Ground-state bootstrap of an anharmonic well in a magnetic field

A spinless particle of unit mass and charge moves in ℝ², with ħ = 1, in a uniform field B = 3 across the plane. H = ½(p − A)² + V, with A = ½B(−y, x) and
  V = 0.25(x² − 3)² + 3y² + 0.25x²y².
Bound the ground energy E₀ on both sides.

Bounds, including those on trial energies, are rounded outwards (lower ones down, upper ones up). Widths, growth factors and percentages come from the printed numbers, and keep two significant digits.

Expanded,
  H = 0.5p_x² + 0.5p_y² − 1.5xp_y + 1.5yp_x + 0.25x⁴ + 0.25x²y² − 0.375x² + 4.125y² + 2.25.
Means are averaged over the symmetries (x, y) → (−x, −y); y → −y with complex conjugation. The equations of motion are
  i[H, x] = p_x + 1.5y
  i[H, y] = p_y − 1.5x
  i[H, p_x] = 1.5p_y − x³ − 0.5xy² + 0.75x
  i[H, p_y] = −1.5p_x − 0.5x²y − 8.25y
and stationarity gives
  O = xy: ⟨xp_y⟩ + ⟨yp_x⟩ − 1.5⟨x²⟩ + 1.5⟨y²⟩ = 0
  O = xp_x: ⟨p_x²⟩ + 1.5⟨xp_y⟩ + 1.5⟨yp_x⟩ − ⟨x⁴⟩ − 0.5⟨x²y²⟩ + 0.75⟨x²⟩ = 0
  O = yp_y: ⟨p_y²⟩ − 1.5⟨xp_y⟩ − 1.5⟨yp_x⟩ − 0.5⟨x²y²⟩ − 8.25⟨y²⟩ = 0
No operator lowers the ground energy, so ⟨O†[H, O]⟩ ≥ 0:
  O = x − iy: −⟨xp_y⟩ + ⟨yp_x⟩ + 1.5⟨x²⟩ + 1.5⟨y²⟩ + 1 ≥ 0
  O = p_x + ip_y: −1.5⟨p_x²⟩ − 1.5⟨p_y²⟩ + ⟨x³p_y⟩ − 0.5⟨x²yp_x⟩ + 0.5⟨xy²p_y⟩ − 0.75⟨xp_y⟩ − 8.25⟨yp_x⟩ + 1.75⟨x²⟩ + 0.25⟨y²⟩ + 3.75 ≥ 0
  O = p_x − ip_y: 1.5⟨p_x²⟩ + 1.5⟨p_y²⟩ − ⟨x³p_y⟩ + 0.5⟨x²yp_x⟩ − 0.5⟨xy²p_y⟩ + 0.75⟨xp_y⟩ + 8.25⟨yp_x⟩ + 1.75⟨x²⟩ + 0.25⟨y²⟩ + 3.75 ≥ 0
  O = p_x − ix: −⟨p_x²⟩ + 1.5⟨xp_y⟩ − 1.5⟨yp_x⟩ − ⟨x⁴⟩ − 0.5⟨x²y²⟩ + 2.25⟨x²⟩ + 0.25⟨y²⟩ + 0.125 ≥ 0
  O = p_y − iy: −⟨p_y²⟩ + 1.5⟨xp_y⟩ − 1.5⟨yp_x⟩ − 0.5⟨x²y²⟩ + 0.25⟨x²⟩ − 8.25⟨y²⟩ + 4.625 ≥ 0
Products of x and p are Weyl-ordered.

The lowest Landau level and V ≥ 0 give E₀ ≥ 1.5. With mixed moments, H equals 1.9 + 0.25x²y² + Σ v†Gv, where the positive pivots of G's Gaussian elimination show that it is a sum of squares:
  v = (x², 1), G = [0.25, −0.7545; −0.7545, 2.3111], pivots ≈ 0.25, 0.034
    v†Gv = 0.25x⁴ − 1.509x² + 2.3111
  v = (p_y, ip_x, iy, x), G = [0.5, −0.3785, −1.358, −0.75; −0.3785, 0.5, 0.75, 0.6031; −1.358, 0.75, 4.125, 1.991; −0.75, 0.6031, 1.991, 1.134], pivots ≈ 0.50, 0.21, 0.075, 0.0031
    v†Gv = 0.5p_x² + 0.5p_y² − 1.5xp_y + 1.5yp_x + 1.134x² + 4.125y² − 1.9611
So E₀ ≥ 1.9.

By themselves, squares O†O with O above weight 2 add nothing, since their leading terms can't cancel. They count in the rows that impose both ⟨O†O⟩ ≥ 0 and ⟨O†[H, O]⟩ ≥ 0. The weights are 1 for x and y and 2 for each momentum. The table has the least and greatest ⟨H⟩ that the constraints allow, for all O up to a weight, from exactly checked semidefinite duals. The width between them is relative to E₀ − min V ≈ 2.90.

constraints | free moments | lower | upper | width | seconds
squares only | 9 | 1.95 | none | — | 0.06
both, weight 2 | 7 | 1.95 | 3.56 | 0.56 | 0.08
both, weight 3 | 15 | 2.806 | 3.54 | 0.25 | 0.1
both, weight 4 | 24 | 2.9032 | 2.939 | 0.012 | 0.3
both, weight 5 | 39 | 2.904633 | 2.9104 | 0.0020 | 1
both, weight 6 | 55 | 2.90465547 | 2.90490 | 8.4×10⁻⁵ | 4
both, weight 7 | 79 | 2.90465553 | 2.90465555 | 6.9×10⁻⁹ | 26

A trial state with 46 oscillator states a mode gives E₀ ≤ 2.90465554. With constraints left out at weight 4, each bound's distance from the opposite end of the best interval, [2.90465553, 2.90465554], grows by the factor in brackets:

restriction | lower | upper
momenta appear in no product | 2.52 (×260) | 3.54 (×18)
no product of two momenta | 2.886 (×13) | 3.12 (×6.3)
no O above weight 2 mixes variables | 2.857 (×33) | 3.26 (×10)
⟨O†[H, O]⟩ ≥ 0 only to weight 3, stationarity kept | 2.806 (×68) | 3.54 (×18)
⟨O†O⟩ only to weight 3 | 2.880 (×17) | 3.06 (×4.5)

With ⟨H⟩ at most the trial state's energy, the constraints bound other means, beside uncertified values.

mean of | certified at weight 4 | an optimum with squares only
L = xp_y − yp_x | [3.352, 3.401] | 3.95
x² + y² | [2.609, 2.636] | 3.14
x² − y² | [2.305, 2.328] | 2.88
(x² + y²)² | [8.81, 8.93] | not fixed

The trial states (x + iy)ᵐ exp(−(x² + y²)/4v) have energies
  m = 0: 0.25/v + 2.25 + 3.75v + v² ≤ 4.250 at v = 0.24
  m = 1: 0.5/v + 0.75 + 7.5v + 3v² ≤ 4.807 at v = 0.24
At B = 0, weight 4 and a trial state put the ground energy in [2.4128, 2.4158], so the diamagnetic shift is in [0.48885, 0.49186]. Keeping the zero-field state adds B²⟨x² + y²⟩/8 ≈ 2.72, which is 450% above the shift's upper bound. In other fields, at weight 4:

B | E₀ | ⟨xp_y − yp_x⟩
1.5 | [2.556, 2.596] | [1.45, 1.64]
4.5 | [3.371, 3.411] | [5.20, 5.46]
6 | [3.922, 3.962] | [7.26, 7.54]